Two electrons in a prolate quantum dot

Two electrons in a trap with frequencies 1.2, 1.2 and 1 have the relative Hamiltonian H = p² + ¼[1.44(x² + y²) + z²] + λ/r on ℝ³, in oscillator units, with λ = 4. E₁ ≤ E₂ ≤ … are its singlet levels that are odd in z, with angular momentum 1 about that axis.

Bounds, including ρ, are rounded outwards (lower ones down, upper ones up). Gaps come from the printed numbers.

At λ = 0, the levels (i + ½) + 1.2(j + 1), with i odd and j = 1, 3, …, begin with 3.9 at (1, 1), 5.9 at (3, 1), 6.3 at (1, 3), 7.9 at (5, 1) and 8.3 at (3, 3). The tangent 4/r ≥ 6/2.77 − 2r²/2.77³ takes 0.3764 off each squared trap frequency, leaving modes 0.7897 and 1.0313. So E₁ ≥ 5.413 from 2.1661 + 1.5 × 0.7897 + 2 × 1.0313 and E₂ ≥ 6.992 from 2.1661 + 3.5 × 0.7897 + 2 × 1.0313.

Trial functions are rᵏ Y(l, m = 1) exp(−0.275r²), with θ the angle from the z axis and |l| ≤ k ≤ D. H sends rᵏ to [l(l + 1) − k(k + 1)]rᵏ⁻² + λrᵏ⁻¹ + (1.1k + 1.65)rᵏ + (0.0575 − 0.11 cos²θ)rᵏ⁺², and between l = 2, 4 and 6, cos²θ has diagonal 3/7, 37/77, 27/55 and couplings √(8/147) and √(280/4719).

Levels rise with λ, and if Eₙ₊₁ ≥ ρ, a state with mean η < ρ and variance σ² proves Eₙ ≥ η − σ²/(ρ − η). So start from E₅ ≥ 8.3, and raise λ while the Ritz value of E₄ (D = 28) stays under that.
λ | Ritz values just below η | η − σ²/(ρ − η) | from here on
1.1 | 4.38, 6.30, 6.72 | 8.25501 − (7.84×10⁻²⁵)/(8.3 − 8.25501) | E₄ ≥ 8.255

At λ = 4, take ρ = 8.255. On the lowest three Ritz vectors, each negative eigenvalue μ of H − ρ against (H − ρ)² gives one of Lehmann's lower bounds ρ + 1/μ, from E₃ down. E₁'s gap is relative to its Coulomb shift 1.68.
D | functions | E₃ | E₂ | E₁ | σ² for E₁ | gap | time
4 | 4 | [7.61, 7.84] | [7.11, 7.41] | [5.5790, 5.5819] | 0.0065 | 0.17% | 7 ms
6 | 9 | [7.8046, 7.8096] | [7.285, 7.297] | [5.580161, 5.580190] | 7.5×10⁻⁵ | 0.0017% | 9 ms
8 | 16 | [7.808990, 7.809052] | [7.29392, 7.29413] | [5.58017614, 5.58017636] | 5.7×10⁻⁷ | 1.3×10⁻⁵% | 10 ms
12 | 36 | [7.809047602, 7.809047607] | [7.294091587, 7.294091603] | [5.580176283, 5.580176284] | 1.6×10⁻¹¹ | 6.0×10⁻⁸% | 20 ms
For E₁ alone, ρ = 6.992 would have served too. E₁'s trial state has weights 0.9851, 0.0148, 0.0001 in l = 2, 4, 6, and under 0.0001 in each other l.